H₅⁴⁺ as a centred tetrahedron: a lower bound from the local energy, built term by term

An electron moves around these fixed nuclei, with positions (x, y, z) in bohr:
  1: charge 1 at (0, 0, 0)
  2: charge 1 at (0.82, 0, 0.58)
  3: charge 1 at (0, 0.82, −0.58)
  4: charge 1 at (0, −0.82, −0.58)
  5: charge 1 at (−0.82, 0, 0.58)
E is the ground-state energy. In atomic units, without the constant repulsion between the nuclei, H = −∇²/2 + V, where V is the sum over the nuclei of −(charge)/(distance from the nucleus). Write Δ for ∇².
A variational calculation with many Gaussians gives E ≈ −4.0231 (computed). The task is to prove a lower bound without a basis set.

Terms that are alike share a coefficient, and are written as sums:
  Σ is over all the nuclei
  Σ_A is over nucleus 1
  Σ_B is over nuclei 2, 3, 4 and 5
  Σ_K is over the pairs (1, 2), (1, 3), (1, 4) and (1, 5), 1.0 apart
Inside a sum, a is the electron's distance from the first nucleus and b from the second. So |∇a| = 1 and Δa = 2/a, and c = ∇a·∇b is the cosine of the angle between the directions to the two nuclei. Also r² = x² + y² + z².

The local energy of φ = exp(−S) is
  W = Hφ/φ = V + ΔS/2 − |∇S|²/2.
For any state ψ, integration by parts gives ⟨ψ|H − W|ψ⟩ = ∫|∇ψ − ψ∇φ/φ|²/2 ≥ 0, so E ≥ inf W (Barta's inequality). Here S must be finite inside the region. It may have cusps, but no kink across a surface, which would add a delta function to W. W is concave in the coefficients of S, so optimizing them is a convex problem with one constraint for each configuration, and only a few constraints are active. Adding a multiple of f to S changes W at the rate Δf/2 − ∇S·∇f. It can raise the best bound by at most its coefficient times the sum of these rates, weighted by the active constraints' Lagrange multipliers. Limits are for ε → 0⁺. Where W diverges, the constraint is that its leading coefficient is not negative, and the rates are those of that coefficient. The rates use the printed coefficients. Multipliers and optimized values are only computed. The multipliers add up to 1, apart from those where W diverges, and negligible ones are left out. “Proved” means that W ≥ the bound was verified for all configurations by interval arithmetic on boxes, with 1/r as a coordinate far away, and with each pole bounded through its coefficient. Proved bounds are rounded down, and the gaps and their percentages come from the bounds and E as printed.

Start with S = α Σ_A(a) + β Σ_B(a), a product of orbitals on all the nuclei. W's poles at the nuclei must not be negative, so α ≥ 1 and β ≥ 1. But far away all the ∇a are parallel, so |∇S|² tends to at least 25, and the best bound is only −25/2. S needs each cusp only near its own nucleus.

Each new term comes from a scan of simple ones, with additive constants sized from the variational calculation. Every candidate in turn is added, with all the coefficients roughly optimized, and one is picked by how close its bound comes to the computed E, with a penalty for a long formula. The other candidates shown are sampled afterwards, favouring those that gain, but leaving out any that beat it or nearly tie. Pairs of the candidates shown are tried too, though some may be skipped. A pair is kept only if it looks clearly better than those tried that include the term picked and have no tiny coefficient. The search also tries dropping a term that it added earlier, or changing any additive constant in it. These tries are reported only when they are adopted.

Round 1. About 90 candidates are tried for a term γf, including these:
  f = ln(Σ(a)), for which, with m for the sum, ∇m = Σ((1)∇a), Δm = Σ(2/a) and Δf = Δm/m − |∇m|²/m².
  f = Σ_B(√(2 + a²)), Δf = Σ_B(3/√(2 + a²) − a²/((2 + a²)√(2 + a²))).
  f = Σ_K(1/(a + b)), Δf = Σ_K(−2/(a(a + b)²) − 2/(b(a + b)²) + 4(1 + c)/(a + b)³).
  f = ln(2 Σ_A(exp(−2a)) + Σ_B(exp(−2a))).
With all the coefficients optimized again:
  f | best γ | bound
  ln(Σ(a)) | 10 | −9.80
  Σ_B(√(2 + a²)) | −1.6 | −4.56
  Σ_K(1/(a + b)) | −0.84 | −5.41
  ln(2 Σ_A(exp(−2a)) + Σ_B(exp(−2a))) | −0.50 | −4.10
Keep ln(2 Σ_A(exp(−2a)) + Σ_B(exp(−2a))), so that S = α Σ_A(a) + β Σ_B(a) + γ ln(2 Σ_A(exp(−2a)) + Σ_B(exp(−2a))).
With γ = −0.5, β = 0.3 and α = 0.212, E ≥ −4.106 is proved, which leaves a gap of 0.083 to the computed E.
At the optimum, the active constraints are:
  (1) (0, 0, −0.79), 0.79 from nucleus 1: multiplier 0.92
  (2) (1.01, 0, 0.71), 0.23 from nucleus 2: multiplier 0.08
  (3) (ε, 0, 0), on nucleus 1: εW → α − 1.58γ − 1 (to three digits), multiplier 0.38

Round 2. About 70 candidates are tried for a term δf, including these:
  f = Σ_B(1/(0.2 + a²)), Δf = Σ_B(8a²/(0.2 + a²)³ − 6/(0.2 + a²)²).
  f = Σ_K((a − b)⁴), Δf = Σ_K(8(a − b)³/a − 8(a − b)³/b + 24(1 − c)(a − b)²).
  f = Σ_K((a − b)³), Δf = Σ_K(−6a²/b + 30a + 6b²/a − 30b − 12ac + 12bc).
  f = ln(0.5 Σ_A(exp(−2a)) + Σ_B(exp(−2a))).
  f = Σ_B(1/(0.5 + a²)), Δf = Σ_B(8a²/(0.5 + a²)³ − 6/(0.5 + a²)²).
  f = 1/(0.5 + r²), Δf = 8r²/(0.5 + r²)³ − 6/(0.5 + r²)².
With all the coefficients optimized again:
  f | rates at (1), (2), (3) | weighted sum | best δ | bound
  Σ_B(1/(0.2 + a²)) | 3.1, −16, 0 | 1.6 | 0.0071 | −4.095
  Σ_K((a − b)⁴) | 0.51, −12, −16 | −6.6 | −0.021 | −4.073
  Σ_K((a − b)³) | −0.26, −12, 12 | 3.4 | 0.0054 | −4.090
  ln(0.5 Σ_A(exp(−2a)) + Σ_B(exp(−2a))) | 0.79, −3.0, −0.96 | 0.12 | 0.074 | −4.097
  Σ_B(1/(0.5 + a²)) | 0.99, −3.6, 0 | 0.62 | 0.021 | −4.095
  1/(0.5 + r²) | 1.3, 1.4, 0 | 1.3 | 0.019 | −4.083
Keep Σ_K((a − b)⁴), so that S = α Σ_A(a) + β Σ_B(a) + γ ln(2 Σ_A(exp(−2a)) + Σ_B(exp(−2a))) + δ Σ_K((a − b)⁴).
With δ = −0.02, γ = −0.445, β = 0.34 and α = 0.21, E ≥ −4.074 is proved, which leaves a gap of 0.051.
At the optimum, the active constraints are:
  (1) (0, 0.33, −0.23), 0.40 from nucleus 1: multiplier 0.42
  (2) (0, 0, −1.05), 0.95 from nuclei 3 and 4: multiplier 0.25
  (3) (0, 1.1, −0.78), 0.34 from nucleus 3: multiplier 0.18
  (4) (0.2, 0, 1), 0.75 from nucleus 2: multiplier 0.15

Round 3. About 60 candidates are tried for a term ηf, including these:
  f = ln(Σ(1/(0.5 + a)⁴)), for which, with m for the sum, ∇m = Σ((−4/(0.5 + a)⁵)∇a), Δm = Σ(20/(0.5 + a)⁶ − 8/(a(0.5 + a)⁵)) and Δf = Δm/m − |∇m|²/m².
  f = √(2 + r²), Δf = 3/√(2 + r²) − r²/((2 + r²)√(2 + r²)).
  f = Σ_K((a − b)²/(a + b)²), Δf = Σ_K(4(a − b)/(a(a + b)²) − 4(a − b)/(b(a + b)²) + 4(1 − c)/(a + b)² − 4(a − b)²/(a(a + b)³) − 4(a − b)²/(b(a + b)³) + 12(1 + c)(a − b)²/(a + b)⁴).
  f = Σ_K(ln(0.5 + ab)), Δf = Σ_K(2a/(b(0.5 + ab)) + 2b/(a(0.5 + ab)) + 2c/(0.5 + ab) − a²/(0.5 + ab)² − b²/(0.5 + ab)² − 2abc/(0.5 + ab)²).
With all the coefficients optimized again:
  f | rates at (1), (2), (3), (4) | weighted sum | best η | bound
  ln(Σ(1/(0.5 + a)⁴)) | 1.7, 3.4, 0.66, 3.0 | 2.1 | 0.011 | −4.061
  √(2 + r²) | 0.719, −0.334, −0.959, −0.271 | 0.0052 | no gain (meaning under about 1% of what is left to gain)
  Σ_K((a − b)²/(a + b)²) | 3.9, 0.78, 0.75, 0.86 | 2.1 | 0.0070 | −4.064
  Σ_K(ln(0.5 + ab)) | 5.4, −4.4, −5.9, −4.0 | −0.49 | −0.047 | −4.059
Keep Σ_K(ln(0.5 + ab)), so that S = α Σ_A(a) + β Σ_B(a) + γ ln(2 Σ_A(exp(−2a)) + Σ_B(exp(−2a))) + δ Σ_K((a − b)⁴) + η Σ_K(ln(0.5 + ab)).
With η = −0.05, δ = −0.02, γ = −0.484, β = 0.332 and α = 0.391, E ≥ −4.061 is proved, which leaves a gap of 0.038.
At the optimum, the active constraints are:
  (1) (0, 0, 1.03), 0.94 from nuclei 2 and 5: multiplier 0.53
  (2) (0.31, 0.64, −0.24), 0.49 from nucleus 3: multiplier 0.27
  (3) (0, 0.19, 0.14), 0.24 from nucleus 1: multiplier 0.16
  (4) (0, 0.96, −0.68), 0.17 from nucleus 3: multiplier 0.04

Round 4. About 40 candidates are tried for a term ζf, including these:
  f = Σ_K(a/(a + b)), Δf = Σ_K(2/(a(a + b)) − 2(2 + c)/(a + b)² − 2a/(b(a + b)²) + 4a(1 + c)/(a + b)³).
  f = Σ_K(ln(2 + (a − b)²)), Δf = Σ_K(4(a − b)/(a(2 + (a − b)²)) − 4(a − b)/(b(2 + (a − b)²)) + 4(1 − c)/(2 + (a − b)²) + 8(a − b)²(c − 1)/(2 + (a − b)²)²).
  f = Σ_K((a − b)³).
  f = Σ_A(ln(2 + a²)), Δf = Σ_A(6/(2 + a²) − 4a²/(2 + a²)²).
  f = Σ_B(ln(0.2 + a)), Δf = Σ_B(2/(a(0.2 + a)) − 1/(0.2 + a)²).
  f = Σ_K(a/(1 + b)), Δf = Σ_K(2/(a(1 + b)) − 2a/(b(1 + b)²) − 2c/(1 + b)² + 2a/(1 + b)³).
  f = Σ_A(ln(0.2 + a)), Δf = Σ_A(2/(a(0.2 + a)) − 1/(0.2 + a)²).
With all the coefficients optimized again:
  f | rates at (1), (2), (3), (4) | weighted sum | best ζ | bound
  Σ_K(a/(a + b)) | −0.71, −1.1, 5.7, −2.1 | 0.15 | 0.032 | −4.058
  Σ_K(ln(2 + (a − b)²)) | 0.66, 0.74, −4.0, −3.0 | −0.21 | −0.056 | −4.050
  Σ_K((a − b)³) | 0.32, 0.46, 5.1, −17 | 0.43 | 0.0024 | −4.059
  Σ_A(ln(2 + a²)) | −0.461, 0.246, 1.17, −0.936 | −0.028 | −0.14 | −4.056
  Σ_B(ln(0.2 + a)) | −1.7, 1.1, 1.4, 3.5 | −0.24 | −0.0035 | −4.059
  Σ_K(a/(1 + b)) | −1.4, −0.41, 6.0, −5.3 | −0.10 | −0.022 | −4.058
  Σ_A(ln(0.2 + a)) | −1.01, −0.504, 4.49, −1.30 | −0.0050 | no gain
Keep Σ_K(ln(2 + (a − b)²)), so that S = α Σ_A(a) + β Σ_B(a) + γ ln(2 Σ_A(exp(−2a)) + Σ_B(exp(−2a))) + δ Σ_K((a − b)⁴) + η Σ_K(ln(0.5 + ab)) + ζ Σ_K(ln(2 + (a − b)²)).
With ζ = −0.056, η = −0.073, δ = −0.02, γ = −0.46, β = 0.37 and α = 0.422, E ≥ −4.051 is proved, which leaves a gap of 0.028.
At the optimum, the active constraints are:
  (1) (0, 0, 1.15), 1.0 from nuclei 2 and 5: multiplier 0.44
  (2) (0.17, 0.46, −0.21), 0.53 from nucleus 1: multiplier 0.33
  (3) (0.2, 0, −0.2), 0.28 from nucleus 1: multiplier 0.14
  (4) (0, 0.94, −0.66), 0.14 from nucleus 3: multiplier 0.06
  (5) (0, 0, −2.8), 2.4 from nuclei 3 and 4: multiplier 0.03

Round 5. About 30 candidates are tried for a term κf, including these:
  f = Σ_K((a − b)³).
  f = Σ_A(ln(0.2 + a)).
  f = Σ_K(a/(0.2 + b)), Δf = Σ_K(2/(a(0.2 + b)) − 2a/(b(0.2 + b)²) − 2c/(0.2 + b)² + 2a/(0.2 + b)³).
  f = ln(0.2 + r²), Δf = 6/(0.2 + r²) − 4r²/(0.2 + r²)².
With all the coefficients optimized again:
  f | rates at (1), (2), (3), (4), (5) | weighted sum | best κ | bound
  Σ_K((a − b)³) | 0.33, −0.55, 0.76, −20, −0.16 | −1.1 | −0.011 | −4.0429
  Σ_A(ln(0.2 + a)) | −1.05, 0.195, 2.78, −1.32, −0.778 | −0.11 | −0.033 | −4.0477
  Σ_K(a/(0.2 + b)) | −1.6, 2.5, 7.5, −31, −0.30 | −0.70 | no gain
  ln(0.2 + r²) | −2.1, 1.5, 6.3, −2.6, −1.6 | 0.25 | 0.053 | −4.0420
Keep ln(0.2 + r²), so that S = α Σ_A(a) + β Σ_B(a) + γ ln(2 Σ_A(exp(−2a)) + Σ_B(exp(−2a))) + δ Σ_K((a − b)⁴) + η Σ_K(ln(0.5 + ab)) + ζ Σ_K(ln(2 + (a − b)²)) + κ ln(0.2 + r²).
With κ = 0.05, ζ = −0.096, η = −0.08, δ = −0.031, γ = −0.39, β = 0.4334 and α = 0.2935, E ≥ −4.0424 is proved, which leaves a gap of 0.019.
At the optimum, the active constraints are:
  (1) (0.6, 0.4, 0.2), 0.59 from nucleus 2: multiplier 0.66
  (2) (1.13, 0.21, 0.64), 0.38 from nucleus 2: multiplier 0.14
  (3) (0.2, 0, −0.1), 0.22 from nucleus 1: multiplier 0.12
  (4) (1.7, 0, 1.2), 1.1 from nucleus 2: multiplier 0.08

Round 6. About 20 candidates are tried for a term νf, including these:
  f = ln(Σ(1/(1 + a²))), for which, with m for the sum, ∇m = Σ((−2a/(1 + a²)²)∇a), Δm = Σ(8a²/(1 + a²)³ − 6/(1 + a²)²) and Δf = Δm/m − |∇m|²/m².
  f = ln(Σ(1/(0.5 + a)⁴)).
  f = Σ_K(a/(0.2 + b)).
  f = Σ_K(1/(a + b)).
  f = Σ_K(ln(0.5 + (a − b)²)), Δf = Σ_K(4(a − b)/(a(0.5 + (a − b)²)) − 4(a − b)/(b(0.5 + (a − b)²)) + 4(1 − c)/(0.5 + (a − b)²) + 8(a − b)²(c − 1)/(0.5 + (a − b)²)²).
  f = Σ_B(1/(2 + a²)), Δf = Σ_B(8a²/(2 + a²)³ − 6/(2 + a²)²).
  f = ln(Σ(1/(0.5 + a))), for which, with m for the sum, ∇m = Σ((−1/(0.5 + a)²)∇a), Δm = Σ(2/(0.5 + a)³ − 2/(a(0.5 + a)²)) and Δf = Δm/m − |∇m|²/m².
With all the coefficients optimized again:
  f | rates at (1), (2), (3), (4) | weighted sum | best ν | bound
  ln(Σ(1/(1 + a²))) | −0.20, 0.31, −1.0, 1.6 | −0.081 | −0.068 | −4.0385
  ln(Σ(1/(0.5 + a)⁴)) | 2.2, 1.0, −9.6, 4.5 | 0.8 | 0.011 | −4.0359
  Σ_K(a/(0.2 + b)) | −0.54, −1.3, 11, 0.12 | 0.79 | 0.0013 | −4.0411
  Σ_K(1/(a + b)) | 1.1, 2.2, −6.8, 1.1 | 0.31 | 0.0047 | −4.0411
  Σ_K(ln(0.5 + (a − b)²)) | 3.37, −2.15, −14.3, −0.119 | 0.20 | 0.0016 | −4.0417
  Σ_B(1/(2 + a²)) | −0.18, 0.39, −0.59, 0.86 | −0.066 | −0.10 | −4.0383
  ln(Σ(1/(0.5 + a))) | 0.097, 0.57, −1.2, 0.89 | 0.071 | 0.083 | −4.0382
Keep ln(Σ(1/(0.5 + a)⁴)), so that S = α Σ_A(a) + β Σ_B(a) + γ ln(2 Σ_A(exp(−2a)) + Σ_B(exp(−2a))) + δ Σ_K((a − b)⁴) + η Σ_K(ln(0.5 + ab)) + ζ Σ_K(ln(2 + (a − b)²)) + κ ln(0.2 + r²) + ν ln(Σ(1/(0.5 + a)⁴)).
With ν = 0.011, κ = 0.063, ζ = −0.12, η = −0.065, δ = −0.0328, γ = −0.379, β = 0.4555 and α = 0.18, E ≥ −4.0365 is proved, which leaves a gap of 0.013.

In all, S = 0.18 Σ_A(a) + 0.4555 Σ_B(a) − 0.379 ln(2 Σ_A(exp(−2a)) + Σ_B(exp(−2a))) − 0.0328 Σ_K((a − b)⁴) − 0.065 Σ_K(ln(0.5 + ab)) − 0.12 Σ_K(ln(2 + (a − b)²)) + 0.063 ln(0.2 + r²) + 0.011 ln(Σ(1/(0.5 + a)⁴))
gives E ≥ −4.0365. The gap is 0.33% of the binding energy, −E.